Bounds on the charge gap of a C₁₁H₁₁ radical with one heptagon in the extended Hubbard model

The molecule is C₁₁H₁₁, with the SMILES [CH2]C=C1C=CC=CC=C1C=C. Its 11 carbons, numbered in that order, have one π orbital each, and the 11 bonds are 1–2–…–11 and 3–9. The Hamiltonian is H = −t Σ hᵢⱼ + U Σ nᵢ↑nᵢ↓ + V Σ (nᵢ − 1)(nⱼ − 1), where hᵢⱼ = Σσ (c†ᵢσ cⱼσ + h.c.) hops along a bond. Here t = 1, U = 6 and V = 1 on the bonds, so energies are in units of t.

E(N) is the lowest energy of this finite lattice model with N π electrons and any spin. We bound Δ = E(12) + E(10) − 2E(11), the model's ionization energy less its electron affinity.

Bounds are rounded outwards (lower ones down, upper ones up). Differences and percentages come from the printed numbers.

The Hückel levels are −2.2332, −1.5643, −1.4812, −1, −0.6729, 0.3111, 0.3647, 1, 1.2724, 1.8333 and 2.1701, so 11 free electrons leave an open shell, with one in the orbital at 0.3111. Atom by atom, the frontier orbital is (0.41, −0.13, −0.37, −0.13, 0.41, 0, −0.41, 0.13, 0.37, 0.13, −0.41) at 0.3111. The interaction alone is least for occupations such as 11111111110, 11111111111 and 21111111111, with 10, 11 and 12 electrons.

energy | N = 10 | N = 11 | N = 12 | second difference
free electrons | −13.9032 | −13.5921 | −13.2810 | 0.0000
least interaction energy | 0 | 0 | 6 | 6
best determinant found (upper bounds) | −5.234 | −3.877 | 0.792 | 3.312
Lanczos vector (upper bounds) | −7.005 | −5.131 | −0.633 | 2.624

The Lanczos vectors have spins 0, 1/2 and 1. To prove Δ > 0, lower bounds on E(10) and E(12) must add up to more than 2×(−5.131) = −10.262. For each N we minimize ⟨H⟩ over moments for which ⟨A†B⟩ is a positive semidefinite matrix and ⟨A†(Σnᵢ − N)⟩ = 0, averaging over the symmetry (1↔11, 2↔10, 3↔9, 4↔8, 5↔7), and verify the dual solution in interval arithmetic. For N = 11 every multiplet has a member with total Sᶻ = ½, so that is fixed too. Rung 0 draws A and B from 1, cᵢσ, nᵢ, nᵢ↑nᵢ↓, cᵢ↑cᵢ↓ and the spins Sᵢ, and each later rung adds a family, all together with adjoints, spin-rotated images and i ↔ j.

rung | added | most moments | seconds | E(10) ≥ | E(11) ≥ | E(12) ≥ | Δ ≥ | Δ ≤
0 | – | 393 | 0.6 | −14.669 | −13.560 | −8.003 | −12.410 | 19.482
1 | nᵢ↓cᵢ↑ on the 11 atoms | 563 | 0.8 | −9.481 | −7.168 | −3.443 | −2.662 | 6.698
2 | c†ᵢσ cⱼσ′ and cᵢσ cⱼσ′ on the 11 bonds | 1513 | 7.3 | −8.373 | −6.203 | −2.353 | −0.464 | 4.768
3 | Sᶻᵢcⱼ↑ + S⁻ᵢcⱼ↓ on the 11 bonds | 2087 | 13 | −7.958 | −5.759 | −1.878 | 0.426 | 3.880
4 | nᵢcⱼ↑ on the 11 bonds | 3022 | 35 | −7.691 | −5.679 | −1.624 | 0.947 | 3.720
5 | c†ⱼ↓cᵢ↑cᵢ↓ on the 11 bonds | 4280 | 77 | −7.512 | −5.602 | −1.438 | 1.312 | 3.566

Rung 3 is the first to prove Δ > 0. By the last, 11 electrons are favoured over both 10 and 12 for every chemical potential between −5.131 + 7.512 = 2.381 and −1.438 + 5.131 = 3.693. The last brackets on the three energies are 0.507, 0.471 and 0.805 wide, which makes that on Δ 2.254 wide, or 86% of the trial states' |Δ|.

Rung 3 gives these bounds when it is told less about the sector.

rung 3 with | E(10) ≥ | E(11) ≥ | E(12) ≥ | Δ ≥ | Δ ≤
no condition on Sᶻ | −7.958 | −5.834 | −1.878 | 0.426 | 4.030
only ⟨Σnᵢ⟩ = N | −7.958 | −5.834 | −1.878 | 0.426 | 4.030

These are some of the last rung's uncertified moments, with the symmetry-averaged trial states' in brackets.

moment | N = 10 | N = 11 | N = 12
⟨n₁⟩ | 0.954 (0.962) | 1.000 (1.000) | 1.050 (1.049)
⟨n₂⟩ | 0.945 (0.964) | 1.000 (1.000) | 1.062 (1.059)
⟨n₃⟩ | 0.862 (0.855) | 1.000 (1.001) | 1.137 (1.143)
⟨n₄⟩ | 0.891 (0.883) | 1.000 (0.998) | 1.106 (1.105)
⟨n₅⟩ | 0.899 (0.889) | 1.000 (1.002) | 1.096 (1.094)
⟨n₆⟩ | 0.897 (0.894) | 1.000 (0.997) | 1.097 (1.100)
Σ⟨nᵢ↑nᵢ↓⟩ | 0.669 (0.716) | 0.800 (0.779) | 1.647 (1.667)

For other values of V rung 3 gives:

V | E(10) | E(11) | E(12) | Δ ≥ | trial Δ | Δ ≤
0 | [−6.939, −6.325] | [−4.973, −4.485] | [−0.854, −0.013] | 1.177 | 2.632 | 3.608
0.75 | [−7.685, −6.812] | [−5.541, −4.953] | [−1.604, −0.455] | 0.617 | 2.639 | 3.815
1.5 | [−8.545, −7.454] | [−6.246, −5.525] | [−2.467, −1.044] | 0.038 | 2.552 | 3.994
3 | [−11.373, −9.784] | [−8.820, −7.318] | [−5.343, −3.228] | −2.080 | 1.624 | 4.628
6 | [−33.109, −28.230] | [−30.311, −27.630] | [−27.109, −22.229] | −4.958 | 4.801 | 10.163